The ⁴P terms of f⁷ with contact repulsion: a test of Hund's first rule by pair counting

Seven spin-½ fermions occupy the 14 states of one l = 3 shell, without spin–orbit coupling. With n_λ the number of pairs of orbital angular momentum λ,
H = 100 n₀ + 27 n₂ + 18 n₄ + 23 n₆,
scaled and rounded from a contact repulsion. Bound E, the lowest of the two ⁴P terms, and compare it with the term that Hund's rules pick.

Bounds are rounded outwards (lower ones down, upper ones up). Gaps and percentages come from the printed numbers.

Hund's term ⁸S occurs once and contains the determinant with m = 3, …, −3 up. That has n₁ = 3, n₃ = 7 and n₅ = 11, so E(⁸S) = 0.

Minimizing ⟨H⟩ over mean n_λ ≥ 0, under conditions that every state obeys, bounds E from below. Of the 21 pairs, spin 3/2 makes Y = n₁ + n₃ + n₅ = S(S + 1)/2 + 3·7·5/8 = 15 triplets. L = 1 fixes X = 2 n₁ + 6 n₂ + 12 n₃ + 20 n₄ + 30 n₅ + 42 n₆ at 2 + 7·5·12 = 422. So E ≥ 108.0, at n₃ = 74/9, n₄ = 6 and n₅ = 61/9. The squares of the charge and spin multipoles of rank k ≤ 6 can't be negative: G_k = 7 + 2 Σ R_k n_λ ≥ 0 and G′_k = 21 + 2 (Σ_(λ odd) − 3 Σ_(λ even)) R_k n_λ ≥ 0, with the 6j symbol R_k = 7(−1)^λ{3 3 λ; 3 3 k}. With v particles unpaired (the seniority), the quasi-spin Casimir gives n₀ = (7 − v)(9 − v)/28. Only v = 5 occurs here, so n₀ = 2/7.

Each step imposes the violated condition that raises the bound most. Bounds come from the unrounded minima.
1. Imposing n₀ ≥ 2/7 gives E ≥ 131.4, at n₀ = 2/7, n₃ = 166/21, n₄ = 40/7 and n₅ = 149/21. In its place, G₂ (which was −7.4) would give no gain and G′₄ (which was −2.9) would give no gain.
2. G′₄ = 21 − (198 n₀ − 11 n₁ − 99 n₂ + 11 n₃ + 97 n₄ + 17 n₅ + 9 n₆)/33 is −3.80 there. Imposing G′₄ ≥ 0 gives E ≥ 132.8, at n₀ = 2/7, n₁ = 53/10, n₄ = 299/55, n₅ = 97/10 and n₆ ≈ 0.278. In its place, G₂ (which was −6.7) would give no gain.
3. G₃ = 7 − (6 n₀ + 3 n₁ − n₂ − 3 n₃ − n₄ + 3 n₅ − n₆)/3 is −6.67 there. Imposing G₃ ≥ 0 gives E ≥ 134.6, at n₀ = 2/7, n₁ = 241/70, n₃ = 10/3, n₄ = 279/55, n₅ ≈ 8.22 and n₆ ≈ 0.642. In its place, G₆ (which was −0.031) would give 132.8.
Now all 13 hold. The linear program's multipliers give a certificate, in which no term after the first is negative in this sector. Using Σ n_λ = 21,
H = 1481/11 + (8/11) n₂ + (1939/22) (n₀ − 2/7) + (3/2) G′₄ + (3/11) G₃ − (239/11) (Y − 15) + (1/22) (X − 422) ≥ 1481/11.

The best ⁴P vector in 44 determinants, with n_λ ≈ 0.29, 2.81, 0.78, 5.43, 2.88, 6.75, 2.05, gives E ≤ 148.8. Its excess of 14.2 over 134.6 comes from the certificate's terms (multiplier times value in the unrounded state), led by (3/2)·8.24 for G′₄ (87%), (3/11)·4.20 for G₃ (8%) and (8/11)·0.780 for n₂ (4%). The other 1% is rounding. The linear program (2 ms) leaves a gap of 9.5% of 148.8, that vector's distance to ⁸S. For O cubic in the fermion operators, O†O + OO† ≥ 0 has no three-body part. These T1 and T2 conditions (90 ms) raise the bound to 144.1 (gap 3.2%).
So 144.1 ≤ E − E(⁸S) ≤ 148.8, with the lower bound from the run with T1 and T2, whose own certificate isn't printed. The ⁴P terms obey Hund's first rule, as the sum rules already show.

Lower and upper bounds on the lowest term of each of these types, measured from ⁸S:
term | how many | linear program | + T1, T2 | at most
⁴S | 2 | 110.7 | 122.3 | 126.6
⁴P | 2 | 134.6 | 144.1 | 148.8
⁴D | 6 | 111.4 | 120.4 | 126.9
⁴F | 5 | 112.0 | 120.8 | 135.9
⁴G | 7 | 113.0 | 121.5 | 124.5
⁴H | 5 | 114.1 | 122.5 | 124.8
⁴I | 5 | 115.5 | 123.6 | 130.0
⁴K | 3 | 117.0 | 124.9 | 134.5
⁴L | 3 | 118.9 | 126.4 | 128.8